Bose–Bose mixture on the ABB chain at filling 1/2 + 1/4

Each site of the infinite ABB chain (the pattern A, B, B repeats) holds any number of bosons a and b, with n = n_a + n_b. An A site (1/3 of all) has 2 AB bonds, and a B site has 1 AB bond and 1 BB bond.
H = −Σ_AB K_ij − 2 Σ_BB K_ij + Σ u_i, with K_ij = a_i†a_j + b_i†b_j + h.c. and u = 6n_a(n_a − 1) + 6n_b(n_b − 1) + 3n_a n_b, to which B sites add −10n.
Bound e, the lowest energy per site at mean density ⟨n_a⟩ = 1/2 and ⟨n_b⟩ = 1/4.

Bounds and percentage ranges are rounded outwards (lower ends down, upper ends up). Gaps and other percentages come from the printed numbers.

Anderson's bound writes H as a sum of overlapping cluster Hamiltonians h, each at least its lowest level. A chemical potential handles the density: replacing u by v = u + 7.9n shifts e by 5.925. Each h conserves N = Σ n, so small N can be diagonalized (levels at or near the minimum are rounded down, to certified floors). For the tail of large N, h is bounded by a sum of one-site floors, since ±K_ij ≤ n_i + n_j, and minimizing over the composition gives u ≥ (15/4)n² − 6n before the shift on B. Of the coefficients of n_a and n_b, the lower is used for n.
An AB bond, from A to B, has h = −K₁₂ + ½v₁ + (1/3)v₂. On |0, ab⟩, |b, a⟩, |a, b⟩, |ab, 0⟩ it is [−0.4, −1, −1, 0; −1, 13/4, 0, −1; −1, 0, 13/4, −1; 0, −1, −1, 9.4]. For N = 0…2 the lowest levels, with their (N_a, N_b), are 0, −0.906 (1, 0), −0.905 (1, 1). For whole n the floor is 1.875n² − 0.05n ≥ 2n − 0.175 on A and 1.25n² − 3.7n ≥ 2n − 6.4 on B, so h ≥ 2N − 6.575, which is at least −0.575 from N = 3 on.
A BB bond has h = −2K₁₂ + (2/3)(v₁ + v₂). On |a, b⟩, |ab, 0⟩ (symmetrized) it is [−2.8, −4; −4, −0.8]. For N = 0…4 the lowest levels, with their (N_a, N_b), are 0, −3.4 (1, 0), −5.9232 (1, 1), −5.901 (2, 1), −4.932 (2, 2). For whole n the floor is 2.5n² − 7.4n ≥ 5n − 14.8 on each end, so h ≥ 5N − 29.6, which is at least −4.6 from N = 5 on.
So e ≥ −5.925 + 2/3 × (−0.906) + 1/3 × (−5.9232) ≥ −8.504.

For the star of bonds around an A site, let h be 0.72u + 5.31n_a + 6.17n_b at the centre, plus the mean of 0.06u + 0.64n_a + 0.7n_b − 1.22K over its 2 AB neighbours. For N = 0…5 the lowest levels, with their (N_a, N_b), are 0, −0.117 (1, 0), −0.1499 (1, 1), −0.128 (2, 1), −0.025 (2, 2), 0.255 (3, 2), and none is below 0.628 from there to N = 13. For whole n the floor is 2.7n² − 0.23n ≥ 0.9n on the centre and 0.1125n² − 0.77n ≥ 0.9n − 6.1775 on each of 2 tips, so h ≥ 0.9N − 12.355, which is at least 0.245 from N = 14 on.
For the star of bonds around a B site, let h be 0.51u + 3.91n_a + 4.71n_b at the centre, plus 0.14u + 1.225n_a + 1.585n_b − 0.39K for its AB neighbour, plus 0.46u + 3.53n_a + 4.28n_b − K for its BB neighbour. For N = 0…6 the lowest levels, with their (N_a, N_b), are 0, −2.156 (1, 0), −2.947 (2, 0), −2.9565 (2, 1), −1.793 (3, 1), −0.456 (3, 2), 1.563 (3, 3). For whole n the floor is 1.9125n² − 5.64n ≥ 3n − 9.63 on the centre, 0.525n² − 0.005n ≥ 3n − 4.29 on one tip and 1.725n² − 4.83n ≥ 3n − 8.76 on one tip, so h ≥ 3N − 22.68, which is at least −1.68 from N = 7 on.
The stars add up to H with u replaced by u + 7.76n_a + 9.34n_b, so e ≥ −6.215 + 1/3 × (−0.1499) + 2/3 × (−2.9565) ≥ −8.236.

Trial states bound e from above. The best Gutzwiller product of one-site states that was found has probabilities P(0), P(1), … ≈ 0.964, 0.036, <0.001, … with |⟨a⟩| = 0.15 and |⟨b⟩| = 0.12 on A, and 0.122, 0.656, 0.216, 0.006, <0.001, … with |⟨a⟩| = 0.59 and |⟨b⟩| = 0.52 on B. From its unrounded amplitudes, on-site energy −6.7595 and hopping −1.0266 give e ≤ −7.786. Products of clusters of 2 and 1 sites, holding all the BB bonds, give −8.111. Matrix-product states of bond dimension 2, 4 and 8 give −7.994, −8.164 and −8.173.

In the table, a cluster's bonds first have equal weights within a class, each with its share of its ends. Then each u, n_a, n_b and bond gets its own weight. The chemical potential is optimized for every entry. Sectors up to the listed N (lower for a row's smaller clusters) are certified one by one, on symmetric states, which hold the lowest level by Perron–Frobenius. An asterisk means that the tail's floor is reached, so a higher N could do better. Gaps from the reweighted bounds to −8.173 are relative to T = 1.34, the size of the hopping energy in the matrix-product state.
clusters | sites | N ≤ | states in the largest sector | e ≥ (equal) | e ≥ (reweighted) | gap | seconds
bonds | 2, 2 | 18 | 100 | −8.502 | −8.271* | 7.3% | 2
stars | 3, 3 | 12 | 784 | −8.391 | −8.229 | 4.2% | 8
pairs of adjacent bonds of one class + BB bonds | 3, 2 | 12 | 400 | −8.448 | −8.245 | 5.4% | 3
4 consecutive sites | 4, 4 | 13 | 10080 | −8.278 | −8.205* | 2.4% | 25

For the 4 consecutive sites, leaving the weights of n, of u or of the bonds unoptimized gives −8.256, −8.219 or −8.212. With all weights free, also making equivalent sites agree on every P(n) up to n = 4 adds nothing visible. Thus −8.205 ≤ e ≤ −8.173, and the Gutzwiller bound is too high by 28% to 32% of T.

With the hopping scaled by s, using reweighted stars:
s | e ≥ | Gutzwiller e ≤
1/4 | −7.365 | −7.296
1/2 | −7.592 | −7.389
3/4 | −7.887 | −7.556
5/4 | −8.605 | −8.067
3/2 | −9.006 (limited by the tail) | −8.392
2 | −9.863 | −9.137
As e is concave in s, the true hopping energy at s = 1 is at least (−9.006 + 8.173)/0.5 = −1.666 and at most (−8.173 + 7.592)/0.5 = −1.162.